A donor with three different masses

The masses along x, y and z are 1, 1.25 and 10. In effective atomic units H = ½p_x² + 0.4p_y² + 0.05p_z² − 1/r. Enclose E, the lowest level with odd parity under x → −x, odd parity under y → −y and odd parity under z → −z, in the 3D continuum.

Bounds are rounded outwards (lower ones down, upper ones up). Gaps and percentages come from the printed numbers.

Lowering every inverse mass to 0.1 leaves a Coulomb level with n = 4, so E ≥ −1/(2·0.1·4²) ≥ −0.31250. The kinetic energy contains 0.05(p_x² + p_y² + p_z²), 0.35(p_x² + p_y²) and 0.1p_x². Each can take part of the charge, as a Coulomb problem in 3, 2 and 1 dimensions with n ≥ 4, 5/2 and 1. Shares in the ratio 1.6 : 4.375 : 0.2 give E ≥ −1/12.35 ≥ −0.08098. From above, the trial function r³ e^(−λr) with nℓ, abs(m) = 4f, 2 has ⟨H⟩ = (19/60)λ² − 0.25λ, and λ = 0.39 gives E ≤ −0.04933.

To prove E ≥ ε, show that H − ε has no negative eigenvalue. For a share t of the kinetic energy, write H − ε = [t(p² + λ²)/2 − 1/r] + W. The bracket is diagonal in the Sturmians, which are Coulomb functions with the common exponent λ and ⟨1/r⟩ = 1. Its entries are tλn − 1, with n = radial nodes + ℓ + 1, so only the first few are negative. W is a sum of squares ‖Xψ‖². Projecting each Xψ on a few Sturmians can only lower it, and leaves a finite matrix (Bazley–Fox).

Take t = 0.1, λ = 1.45 and ε = −0.10513, so that W = 0.45p_x² + 0.35p_y² + 0.000005. Drop the last term, which is positive. Let c₁ to c₅ be ψ's coefficients on (nℓ, abs(m)) = (4f, 2), (5f, 2), (6f, 2), (6h, 4), (6h, 2). The bracket is nonnegative on all others, and on these it gives
  −0.42c₁² − 0.275c₂² − 0.13c₃² − 0.13c₄² − 0.13c₅².
Projected on n ≤ 5, the term in p_x² adds
  0.8203(c₁ + (5√2/44)c₂ − (1/11)c₃ − (7√15/44)c₄ + (7√5/44)c₅)²
  + 0.4449(c₂ + (√2/3)c₃ + (√30/30)c₄ − (√10/30)c₅)²
  + 0.3263(c₃)²
  + 0.3263(c₄)²
  + 0.3263(c₅)².
The term in p_y² adds
  0.6380(c₁ + (5√2/44)c₂ − (1/11)c₃ + (7√15/44)c₄ + (7√5/44)c₅)²
  + 0.3460(c₂ + (√2/3)c₃ − (√30/30)c₄ − (√10/30)c₅)²
  + 0.2538(c₃)²
  + 0.2538(c₄)²
  + 0.2538(c₅)².
The sum has the diagonal 1.04, 0.554, 0.638, 1.03, 0.643. Eliminating c₅ down to c₁ gives the pivots 0.643, 1.03, 0.626, 0.356, 0.405. With no negative pivots, E ≥ −0.10513.

Now every square is projected on n ≤ N + 1 and ℓ ≤ max ℓ + 1. The upper bound is Rayleigh–Ritz's on n ≤ N, with its own λ, and both are checked in interval arithmetic.
N | max ℓ | functions | λ | t | lower | upper | gap/binding | seconds, given λ
4 | 3 | 1 | 1.5 | 0.096 | −0.109 | −0.049 | 1.0 | 0.05
5 | 4 | 2 | 1.3 | 0.097 | −0.082 | −0.049 | 0.56 | 0.06
6 | 5 | 5 | 1.2 | 0.099 | −0.073 | −0.0561 | 0.28 | 0.08
8 | 7 | 14 | 1 | 0.099 | −0.0631 | −0.05843 | 0.079 | 0.08
10 | 9 | 30 | 1 | 0.099 | −0.06013 | −0.05906 | 0.018 | 0.08
13 | 12 | 70 | 0.8 | 0.099 | −0.059440 | −0.059325 | 0.0019 | 0.1
17 | 13 | 154 | 1 | 0.099 | −0.059400 | −0.059375 | 4.2e-4 | 0.2
23 | 15 | 336 | 1.2 | 0.082 | −0.0593898 | −0.0593851 | 7.9e-5 | 0.4
31 | 18 | 672 | 1 | 0.099 | −0.05938822 | −0.05938731 | 1.5e-5 | 2
λ and t are only roughly tuned in each row, so a row can do worse than an earlier bound. The binding energy obeys 0.05938731 ≤ −E ≤ 0.05938822, and relative gaps use its lower end. The earlier lower bounds fall short of the best upper one by 426% (heaviest mass), 36% (split charge) and 77% (the worked projection).

At N = 17 and ε = −0.059400, W = 0.4505p_x² + 0.3505p_y² + 0.0005p_z² + 0.0099. Without the term in p_x², the bound is −0.127; without p_y², the bound is −0.113; without p_z², the bound is −0.05950.

Keeping only the lowest angular momenta, at N = 17 and the same λ, with t searched afresh:
max ℓ | its weight in ψ at N = 31 (uncertified) | lower | upper
3 | 0.6874 | none found | −0.0493
5 | 0.2385 | none found | −0.0562
7 | 0.0585 | −0.0614 | −0.05848
9 | 0.0125 | −0.05971 | −0.05915
11 | 0.0025 | −0.059446 | −0.059331

The best Ritz function's moments (uncertified), with the first trial's in brackets, are ⟨1/r⟩ ≈ 0.119 (0.0975), ⟨x²⟩ ≈ 49.1 (49.3), ⟨y²⟩ ≈ 42.7 (49.3), ⟨z²⟩ ≈ 12.2 (49.3), ⟨p_x²⟩ ≈ 0.0518 (0.0507), ⟨p_y²⟩ ≈ 0.0592 (0.0507) and ⟨p_z²⟩ ≈ 0.196 (0.0507).

Other levels, bounded the same way:
sector | level | lower | upper | level − E ≥ | ≤
even in x, even in y, even in z | 1 | −1.00663 | −1.00641 | −0.94725 | −0.94702
even in x, even in y, odd in z | 1 | −0.421958 | −0.421917 | −0.362571 | −0.362528
even in x, odd in y, even in z | 1 | −0.201792 | −0.201772 | −0.142405 | −0.142383

Varying the mass along z:
mass along z | binding at least | at most
3 | 0.046415 | 0.046419
7 | 0.055772 | 0.055777
10 | 0.059387 | 0.059389
14 | 0.062564 | 0.062587